Closed-form bounds for a benzenoid C₃₀H₁₈ hydrocarbon of seven rings in the Hubbard model

The molecule is C₃₀H₁₈, with the SMILES c1ccc2cc3cc4cc5c(ccc6ccc7ccccc7c65)cc4cc3cc2c1. Its 30 carbons, numbered in that order, have one π orbital each, and the 36 bonds are 1–2–…–23, 24–25–…–30, 1–30, 4–29, 6–27, 8–25, 10–23, 11–24, 14–23 and 17–22. The Hamiltonian is H = −t Σ hᵢⱼ + U Σ nᵢ↑nᵢ↓, where hᵢⱼ = Σσ (c†ᵢσ cⱼσ + h.c.) hops along a bond. Here t = 1 and U = 6, so energies are in units of t.

We bracket E₀, the lowest energy of this finite lattice model with 30 π electrons, from the bond graph and its spectrum. Working figures are rounded, while bounds come from interval arithmetic.

Bounds are rounded outwards (lower ones down, upper ones up), and working figures to the nearest. Gaps and percentages come from the printed bounds, and a percentage after “at least” is rounded down.

The graph is bipartite, with the 15 atoms 1, 3, 5, 7, 9, 11, 13, 15, 17, 19, 21, 23, 25, 27 and 29 on one sublattice and 15 on the other, so by Lieb's theorem the ground state has spin 0. Its adjacency matrix A has no zero eigenvalues, and the eigenvalues are ±x, where y = x² solves y¹⁵ − 36y¹⁴ + 576y¹³ − … − 289 = 0. So x = 2.55115, 2.42208, 2.20483, 1.97308, 1.72010, 1.51227, 1.47550, 1.37099, 1.23149, 1.14583, 1.05134, 0.88071, 0.67879, 0.58628 and 0.23114. Dropping the repulsion gives E₀ ≥ −2Σx ≥ −42.072.

Langer and Mattis's bound splits H − 45 by spin, into two copies of Tσ + 1.5Σsᵢ(nᵢσ − ½), where Tσ is one spin's hopping and sᵢ = 2nᵢ,−σ − 1 = ±1 is conserved. With s the diagonal matrix of those signs, each is at least −½tr√(A² + 2.25 − 1.5(As + sA)). Changing sign on one sublattice reverses only the last term, so by concavity it can be dropped:
E₀ ≥ 45 − tr√(A² + 2.25) ≈ 45 − 2(2.9595 + 2.8489 + 2.6667 + 2.4785 + 2.2823 + 2.1300 + 2.1041 + 2.0321 + 1.9408 + 1.8876 + 1.8318 + 1.7394 + 1.6464 + 1.6105 + 1.5177) = −18.3526, and the certified bound is E₀ ≥ −18.353.

Counting closed walks avoids the eigenvalues. From tr A² = 72, Jensen's inequality gives E₀ ≥ 45 − 30√(12/5 + 2.25) ≥ −19.692. The graph has 36 bonds, 54 two-bond paths, 80 three-bond paths, 12 three-armed stars and seven 6-cycles, so tr A⁴ = 2×36 + 4×54 = 288 and tr A⁶ = 2×36 + 12×54 + 6×80 + 12×12 + 12×7 = 1428. The Gauss rule with these moments of y = x² has nodes at the roots of 48y² − 307y + 276, 1.082 and 5.314, with weights 20.657 and 9.343. It can only overestimate √(y + 2.25), whose fourth derivative is negative, so E₀ ≥ −18.403, which recovers 96% of the 1.339 that Jensen lost.

For upper bounds, let the two spins fill the negative levels of −A with opposite staggered potentials ±Δ. At Δ = 2.6, with ω = √(x² + Δ²), each eigenvalue ±x contributes −x²/ω to the hopping energy and Δ/ω to the total staggered moment.

x | eigenvalues | ω | x²/ω | Δ/ω
2.55115 | 2 | 3.64258 | 1.78675 | 0.71378
2.42208 | 2 | 3.55337 | 1.65096 | 0.73170
2.20483 | 2 | 3.40900 | 1.42601 | 0.76269
1.97308 | 2 | 3.26390 | 1.19276 | 0.79659
1.72010 | 2 | 3.11749 | 0.94908 | 0.83400
1.51227 | 2 | 3.00782 | 0.76034 | 0.86441
1.47550 | 2 | 2.98950 | 0.72825 | 0.86971
1.37099 | 2 | 2.93932 | 0.63947 | 0.88456
1.23149 | 2 | 2.87690 | 0.52715 | 0.90375
1.14583 | 2 | 2.84129 | 0.46209 | 0.91508
1.05134 | 2 | 2.80452 | 0.39412 | 0.92707
0.88071 | 2 | 2.74511 | 0.28256 | 0.94714
0.67879 | 2 | 2.68715 | 0.17147 | 0.96757
0.58628 | 2 | 2.66528 | 0.12896 | 0.97551
0.23114 | 2 | 2.61025 | 0.02047 | 0.99607

The hopping energy is −22.24088, and the moment per atom is m = 0.872642. Each atom's double occupancy is (1 − mᵢ²)/4, and uneven moments only lower the total, so this spin-density wave's repulsion is at most 45(1 − m²) ≈ 10.73232, and E₀ ≤ −11.508. A self-consistent unrestricted determinant reaches −11.532, with |n↑ − n↓| = 0.89 (1, 2, 3, 5, 7, 9, 12, 13, 15, 16, 18, 19, 20, 21, 24, 26, 28, 30), 0.85 (23) and 0.84 (4, 6, 8, 10, 11, 14, 17, 22, 25, 27, 29) on the atoms in brackets.

A product of singlets puts the six-electron ground state on the hexagons {1, 2, 3, 4, 29, 30}, {6, 7, 8, 25, 26, 27}, {10, 11, 12, 13, 14, 23} and {17, 18, 19, 20, 21, 22} (at most −2.6485 each) and the two-electron one on 15–16 (3 − √13 = −0.6056), and leaves one electron on each of atoms 5, 9, 24 and 28. The other 11 bonds average to zero, so E₀ ≤ −11.199.

With the unrestricted determinant, −18.353 ≤ E₀ ≤ −11.532, a gap of 59% of that state's binding energy from separate atoms. A matrix-product state of bond dimension 200 reaches −14.469, so at least 43% of that gap is on the upper side. Redoing the closed-form constructions at other U, with Δ retuned (to 0, the free determinant, for U ≤ 1), gives:

U | E₀ ≥ | ≤ spin-density wave | ≤ product of singlets | gap to the best of these
0.5 | −38.562 | −38.321 | −30.866 | 0.63%
1 | −35.488 | −34.571 | −27.965 | 2.7%
2 | −30.383 | −27.075 | −22.873 | 12%
4 | −23.122 | −16.480 | −15.503 | 40%
8 | −15.066 | −8.785 | −8.664 | 71%
16 | −8.510 | −4.472 | −4.487 | 90%